Casimir bounds for a Heisenberg magnet on a graph of six sites and seven bonds

Site i has spin sᵢ and spin vector Sᵢ (ħ = 1). Enclose the lowest eigenvalue E₀ of
  (a) H = 2S₁·S₂ + 2S₁·S₃ + 2S₁·S₄ + 2S₂·S₅ + 2S₃·S₅ + S₄·S₅ + 3S₅·S₆, with all spins 1
  (b) H = S₁·S₂ + S₁·S₃ + S₁·S₄ + S₂·S₅ + S₃·S₅ + S₄·S₅ + S₅·S₆, with spin 1 on sites 1 and 5; 3/2 on sites 2, 3 and 4; 2 on site 6
  (c) H = S₁·S₂ + S₁·S₃ + S₁·S₄ + S₂·S₅ + S₃·S₅ + S₄·S₅ + S₅·S₆, with all spins 1/2
  (d) H = 2S₁·S₂ + 2S₁·S₃ + 2S₁·S₄ + 3S₂·S₅ + 3S₃·S₅ + 3S₄·S₅ + 3S₅·S₆, with all spins 1

Bounds are rounded outwards (lower ones down, upper ones up). Percentages come from the rounded numbers as printed.

(a) Giving each term its own lowest eigenvalue, E₀ ≥ −28. Larger blocks can do better, and the addition of angular momenta solves some of them.

If the spins of two groups of sites add up to p ≥ q, the scalar product of their spin vectors is at least −q(p + 1). Allowing stars (a site with some of its neighbours), write H as the sum of the left sides in
  S₅·S₆ ≥ −1·2 = −2
  2S₁·(S₂ + S₃ + S₄) ≥ −2·1·4 = −8
  S₅·(S₂ + S₃ + S₆) ≥ −1·4 = −4
  S₅·(S₂ + S₃ + S₄ + S₆) ≥ −1·5 = −5
The shared terms add up: 1 + 1 + 1 = 3 for S₅·S₆; 1 + 1 = 2 for S₂·S₅, S₃·S₅. So E₀ ≥ −19. Allowing bipartite blocks (two groups with every bond between them) gains nothing.

For an upper bound, take the state with
  S₂ + S₃ + S₄ + S₆ (spin 4) and S₁ + S₅ (spin 2) coupled to spin 2 up, with scalar product −10 and ⟨S₁ᶻ⟩ = ⟨S₅ᶻ⟩ = −2/3, ⟨S₂ᶻ⟩ = ⟨S₃ᶻ⟩ = ⟨S₄ᶻ⟩ = ⟨S₆ᶻ⟩ = 5/6
In a group of sites at its largest spin p, Sᵢ acts as sᵢ/p times the group's spin, and an inner bond gives sᵢsⱼ. The moments follow from a rule: if spins p and q are coupled to total spin S with Sᶻ = S, the first has the mean z component [S(S+1) + p(p+1) − q(q+1)]/(2S + 2). This gives ⟨H⟩ = 2·(−5/4) + 2·(−5/4) + 2·(−5/4) + 2·(−5/4) + 2·(−5/4) − 5/4 + 3·(−5/4) = −35/2 = −17.5.

Hence −19 ≤ E₀ ≤ −17.5, a gap of 8.6% of the trial energy's depth below the spectrum's mean (at 0). Numerically (uncertified) E₀ ≈ −18.1015, so the lower bound has 60% of the slack.

(b) Term by term, E₀ ≥ −18.

Allowing stars, write H as the sum of the left sides in
  S₁·(S₂ + S₃ + S₄) ≥ −1·(11/2) = −11/2
  S₅·(S₂ + S₃ + S₄ + S₆) ≥ −1·(15/2) = −15/2
So E₀ ≥ −13. Allowing bipartite blocks gains nothing.

For an upper bound, take the state with
  S₂ + S₃ + S₄ + S₆ (spin 13/2) and S₁ + S₅ (spin 2) coupled to spin 9/2 up, with scalar product −15 and ⟨S₁ᶻ⟩ = ⟨S₅ᶻ⟩ = −9/11, ⟨S₂ᶻ⟩ = ⟨S₃ᶻ⟩ = ⟨S₄ᶻ⟩ = 405/286, ⟨S₆ᶻ⟩ = 270/143
This gives ⟨H⟩ = −45/26 − 45/26 − 45/26 − 45/26 − 45/26 − 45/26 − 30/13 = −165/13 ≤ −12.6923.

Hence −13 ≤ E₀ ≤ −12.6923, a gap of 2.4% of the trial energy's depth below the spectrum's mean (at 0). Numerically E₀ ≈ −12.9423, so the upper bound has 81% of the slack.

(c) Term by term, E₀ ≥ −21/4.

Allowing stars, write H as the sum of the left sides in
  S₁·(S₂ + S₃ + S₄) ≥ −(1/2)·(5/2) = −5/4
  S₅·(S₂ + S₃ + S₄ + S₆) ≥ −(1/2)·3 = −3/2
So E₀ ≥ −11/4 = −2.75. Allowing bipartite blocks gains nothing.

For an upper bound, take the state with
  S₂ + S₃ + S₄ + S₆ (spin 2) and S₁ + S₅ (spin 1) coupled to spin 1 up, with scalar product −3 and ⟨S₁ᶻ⟩ = ⟨S₅ᶻ⟩ = −1/4, ⟨S₂ᶻ⟩ = ⟨S₃ᶻ⟩ = ⟨S₄ᶻ⟩ = ⟨S₆ᶻ⟩ = 3/8
This gives ⟨H⟩ = −3/8 − 3/8 − 3/8 − 3/8 − 3/8 − 3/8 − 3/8 = −21/8 = −2.625.

Hence −2.75 ≤ E₀ ≤ −2.625, a gap of 4.8% of the trial energy's depth below the spectrum's mean (at 0). Numerically E₀ ≈ −2.7230, so the upper bound has 78% of the slack.

(d) Term by term, E₀ ≥ −36.

Allowing stars, write H as the sum of the left sides in
  2S₁·(S₂ + S₃ + S₄) ≥ −2·1·4 = −8
  3S₅·(S₂ + S₃ + S₄ + S₆) ≥ −3·1·5 = −15
So E₀ ≥ −23. Allowing bipartite blocks gains nothing.

For an upper bound, take the state with
  S₂ + S₃ + S₄ + S₆ (spin 4) and S₁ + S₅ (spin 2) coupled to spin 2 up, with scalar product −10 and ⟨S₁ᶻ⟩ = ⟨S₅ᶻ⟩ = −2/3, ⟨S₂ᶻ⟩ = ⟨S₃ᶻ⟩ = ⟨S₄ᶻ⟩ = ⟨S₆ᶻ⟩ = 5/6
This gives ⟨H⟩ = 2·(−5/4) + 2·(−5/4) + 2·(−5/4) + 3·(−5/4) + 3·(−5/4) + 3·(−5/4) + 3·(−5/4) = −45/2 = −22.5.

Hence −23 ≤ E₀ ≤ −22.5, a gap of 2.2% of the trial energy's depth below the spectrum's mean (at 0). Numerically E₀ ≈ −22.8212, so the upper bound has 64% of the slack.